Entropy of a sixteen-vertex model on the square lattice

Each edge of the infinite square lattice is empty (0) or carries a bond (1). A vertex has Boltzmann weight 1 with no bond, one bond, two bonds in line or three bonds; and is otherwise forbidden. Bound κ = lim Z^(1/N), where Z sums these weights on a rectangle of N vertices, with the outgoing edges free. The entropy per vertex is ln κ.

Bounds are rounded outwards (lower ones down, upper ones up), and the gaps between them come from the printed numbers.

Let λₙ and μₙ be the growth factors of Z per row on an open strip and on a cylinder, with rows of n vertices. Building Z column by column instead uses a matrix S that is symmetric, because the weights are mirror symmetric. Rayleigh's principle for S, with half of a strip as trial vector, gives κ^(n−m) ≥ λₙ/λₘ for even m < n, and tr Sⁿ gives κⁿ ≤ μₙ for even n (Calkin–Wilf).

Each growth factor is the top eigenvalue of a transfer matrix T, in which a row stands for the n edges that lead to the next. Rows equivalent under spatial symmetry form one class. Entry (i, j) sums the weights of all rows of class j that can follow one of class i. Rows that are forbidden, or that nothing can follow, are left out.

With no vertices a row is one free edge, so λ₀ = 2.
Strip of 1, on 0, 1: T = [4 2; 2 3], so λ₁ = (7 + √17)/2 ≈ 5.5616.
Strip of 2, on 00, 01, 11: T = [8 8 2; 4 8 3; 2 6 5] has the characteristic factor x³ − 21x² + 90x − 80, so λ₂ ≈ 15.540.
Cylinder of 2, joined both ways round, on 00, 01, 11: T = [4 4 2; 2 5 1; 2 2 3] has the characteristic factor x³ − 12x² + 33x − 24, so μ₂ ≈ 8.4188.
Strip of 3, on 000, 001, 010, 011, 101, 111: T = [16 16 8 8 4 2; 8 16 4 8 6 3; 8 8 12 12 2 3; 4 8 6 13 3 5; 4 12 2 6 9 5; 2 6 3 10 5 8] maps (42, 33, 33, 27, 26, 22) to (1828, 1434, 1438, 1169, 1136, 957), so 1169/27 ≤ λ₃ ≤ 1136/26. Numerically, λ₃ ≈ 43.482.
Cylinder of 3, on 000, 001, 011, 111: T = [8 12 6 2; 4 10 8 1; 2 8 7 3; 2 3 9 4] maps (22, 17, 14, 12) to (488, 382, 314, 269), so 488/22 ≤ μ₃ ≤ 382/17. Numerically, μ₃ ≈ 22.389.
Strip of 4, on 0000, 0001, 0010, 0011, 0101, 0110, 0111, 1001, 1011, 1111: T = [32 32 32 16 16 8 8 8 8 2; 16 32 16 16 16 4 8 12 12 3; 16 16 32 16 16 12 12 4 8 3; 8 16 16 22 12 6 13 6 13 5; 8 16 16 12 20 6 13 6 12 5; 8 8 24 12 12 20 20 2 6 5; 4 8 12 13 13 10 21 3 10 8; 8 24 8 12 12 2 6 18 18 5; 4 12 8 13 12 3 10 9 20 8; 2 6 6 10 10 5 16 5 16 13] maps (53, 42, 42, 34, 33, 34, 28, 33, 27, 23) to (6478, 5085, 5097, 4144, 4041, 4155, 3404, 4003, 3293, 2794), so 5085/42 ≤ λ₄ ≤ 4041/33. Numerically, λ₄ ≈ 121.72.
Cylinder of 4, on 0000, 0001, 0011, 0101, 0111, 1111: T = [16 32 16 8 8 2; 8 24 16 8 11 1; 4 16 18 6 12 3; 4 16 12 11 12 3; 2 11 12 6 17 4; 2 4 12 6 16 7] maps (28, 22, 18, 18, 15, 13) to (1730, 1362, 1115, 1097, 929, 799), so 1097/18 ≤ μ₄ ≤ 1115/18. Numerically, μ₄ ≈ 61.784.
Cylinder of 6, on 000000, 000001, 000011, 000101, 000111, 001001, 001011, 001111, 010101, 010111, 011011, 011111, 111111: T = [64 192 96 96 48 48 96 24 16 24 12 12 2; 32 128 80 80 48 40 96 28 16 28 14 17 1; 16 80 76 56 56 28 92 38 12 32 16 22 3; 16 80 56 72 46 28 88 32 20 36 15 22 3; 8 48 56 46 60 18 78 44 13 37 15 33 4; 16 80 56 56 36 44 104 32 12 30 20 22 3; 8 48 46 44 39 26 94 37 12 36 21 33 4; 4 28 38 32 44 16 74 51 10 38 19 42 7; 8 48 36 60 39 18 72 30 29 48 15 33 4; 4 28 32 36 37 15 72 38 16 49 19 42 7; 4 28 32 30 30 20 84 38 10 38 31 42 7; 2 17 22 22 33 11 66 42 11 42 21 56 11; 2 6 18 18 24 9 48 42 8 42 21 66 18] maps (54, 43, 35, 34, 29, 34, 28, 24, 27, 23, 23, 20, 17) to (26158, 20619, 16851, 16434, 13887, 16353, 13500, 11494, 13235, 11230, 11190, 9597, 8253), so 13887/29 ≤ μ₆ ≤ 13235/27. Numerically, μ₆ ≈ 481.86.

Each eigenvalue lies between a Rayleigh quotient and the largest ratio (Tv)ᵢ/vᵢ of a positive vector (Collatz–Wielandt), and what follows uses those enclosures unrounded, or the exact values. The table skips some odd n, takes the best m, and gives the least gap so far in ln κ over the entropy, Δ ≈ 1.03 per vertex.
n | m | κ ≥ | κ ≤ | gap/Δ | time
1 | 0 | 2.7807 | – | – | <0.01 s
2 | 0 | 2.7874 | 2.9016 | 3.9% | <0.01 s
3 | 2 | 2.7981 | – | 3.5% | <0.01 s
4 | 2 | 2.7987 | 2.8037 | 0.17% | <0.01 s
5 | 4 | 2.7996 | – | 0.14% | <0.01 s
6 | 4 | 2.79968 | 2.79998 | 0.010% | <0.01 s
8 | 6 | 2.799773 | 2.799793 | 0.00069% | <0.01 s
10 | 8 | 2.7997806 | 2.7997820 | 4.9×10⁻⁵% | <0.01 s
12 | 10 | 2.799781218 | 2.799781317 | 3.4×10⁻⁶% | 0.03 s
14 | 12 | 2.7997812695 | 2.7997812772 | 2.7×10⁻⁷% | 0.1 s

The trial vector may also weight the states 0, 1 along each side of the strip: (5, 4) lifts √(λ₂/λ₀) from 2.78744 to 2.79951, and (5, 4) lifts √(λ₄/λ₂) from 2.798707 to 2.799765.

Altogether 1.0295412960 ≤ ln κ ≤ 1.0295412989. With activities exp(∓0.0002/2) for state 1, μ₁₄ gives κ ≤ 2.7995563863 and κ ≤ 2.8000062025. By convexity, with κ ≥ 2.7997812695, its share ρ of the edges obeys 0.401624 ≤ ρ ≤ 0.401682.